Torsional levels of 4-chlorostyrene

Let φ be the C–C–C–C dihedral angle of 4-chlorostyrene (SMILES C=Cc1ccc(Cl)cc1). In cm⁻¹, on 2π-periodic functions,

H = −(d/dφ)F(d/dφ) + V, F = 1.35 + 0.05 cos 2φ,
V = 464 − 611 cos 2φ + 134 cos 4φ + 16 cos 6φ.

V was fitted to MP2/def2-TZVP energies along a relaxed scan (rms error 0.9 cm⁻¹), and F to the inverse reduced moment of inertia; the rounded numbers define H. Let E₀ < E₁ < … be the levels whose states are even in φ and have period π. Bound the ground level E₀ and the spacings above it, and find what they prove about the shape of 4-chlorostyrene. All claims are about this model, not about experiment.

Bounds, including derived ones, the tabulated min U and any figure marked "at least" or "at most", are rounded outwards (lower ones down, upper ones up). Percentages come from the printed numbers.

Between 0° and 90°, V peaks at 0° (3.0) and 90° (1193.0). The well at 11° has V = 0.38 and V″ = 522.38, so its harmonic quantum is √(2·1.3962·522.38) = 38.19 and its harmonic ground level 19.48.

For any S(φ), Barta's inequality with exp S gives E₀ ≥ min U, where U = V − (FS′)′ − FS′². A cosine series S makes U a polynomial in cos 2φ, whose minimum is checked by Sturm's theorem.

S = 2 cos 2φ gives U ≈ 453.20 − 600.40 cos 2φ + 145.20 cos 4φ + 16.20 cos 6φ, with the minimum 5.84 at 15°.

S = 7.895 cos 2φ − 1.508 cos 4φ gives a U with the minima 12.821 at 11° and 12.878 at 37°.

S = 6.2976 cos 2φ − 0.7683 cos 4φ − 0.1543 cos 6φ gives a U with the minima 13.198 at 8° and 13.201 at 24°.

cosines in S | best min U found | distance to the upper bound 13.301456, relative to the zero-point energy 12.9 | time
1 | 5.8 | 58% | 70 ms
2 | 12.82 | 3.7% | 100 ms
3 | 13.19 | 0.86% | 200 ms
4 | 13.274 | 0.21% | 200 ms
6 | 13.2997 | 0.014% | 400 ms
8 | 13.30134 | 0.00090% | 900 ms

Excited levels need another argument. Keep cos mφ for even m ≤ M. Within the omitted waves H ≥ 1.3m², and only the first 3 of them couple back, so a finite matrix bounds every level from below. That floor passes E₁ only from m ≈ √(91.89/1.3) = 8.4. The upper ends are Ritz values, and the results after this table use M = 30.

M | E₀ | E₁ | time
6 | [−96, 14] | [14, 182] | 4 ms
12 | [13.18, 13.32] | [69, 93] | 6 ms
18 | [13.30139, 13.30151] | [91.8891, 91.8913] | 7 ms
24 | [13.301455, 13.301456] | [91.890520, 91.890523] | 9 ms
30 | [13.301455, 13.301456] | [91.890521, 91.890522] | 10 ms

In this table Barta's bound with 4 cosines is passed at M = 18. The lowest harmonic level, 19.48, is too high by at least 6.1.

With E₁ in [91.890521, 91.890522], the spacing E₁ − E₀ is 78.589 to 78.590. The same truncation works in the other sectors, where the bounds are subtracted before rounding. Among sin mφ with even m, the lowest level is 32.085 to 32.086 above E₀. Among cos mφ with odd m, the lowest level is at most 4×10⁻¹⁰ above E₀. Among sin mφ with odd m, the lowest level is 32.085 to 32.086 above E₀. E₀ provably lies above the hump at 0°.

Gaps and ratios use the printed bounds unless stated. Intermediate decimals and uncertified values are each rounded from full precision.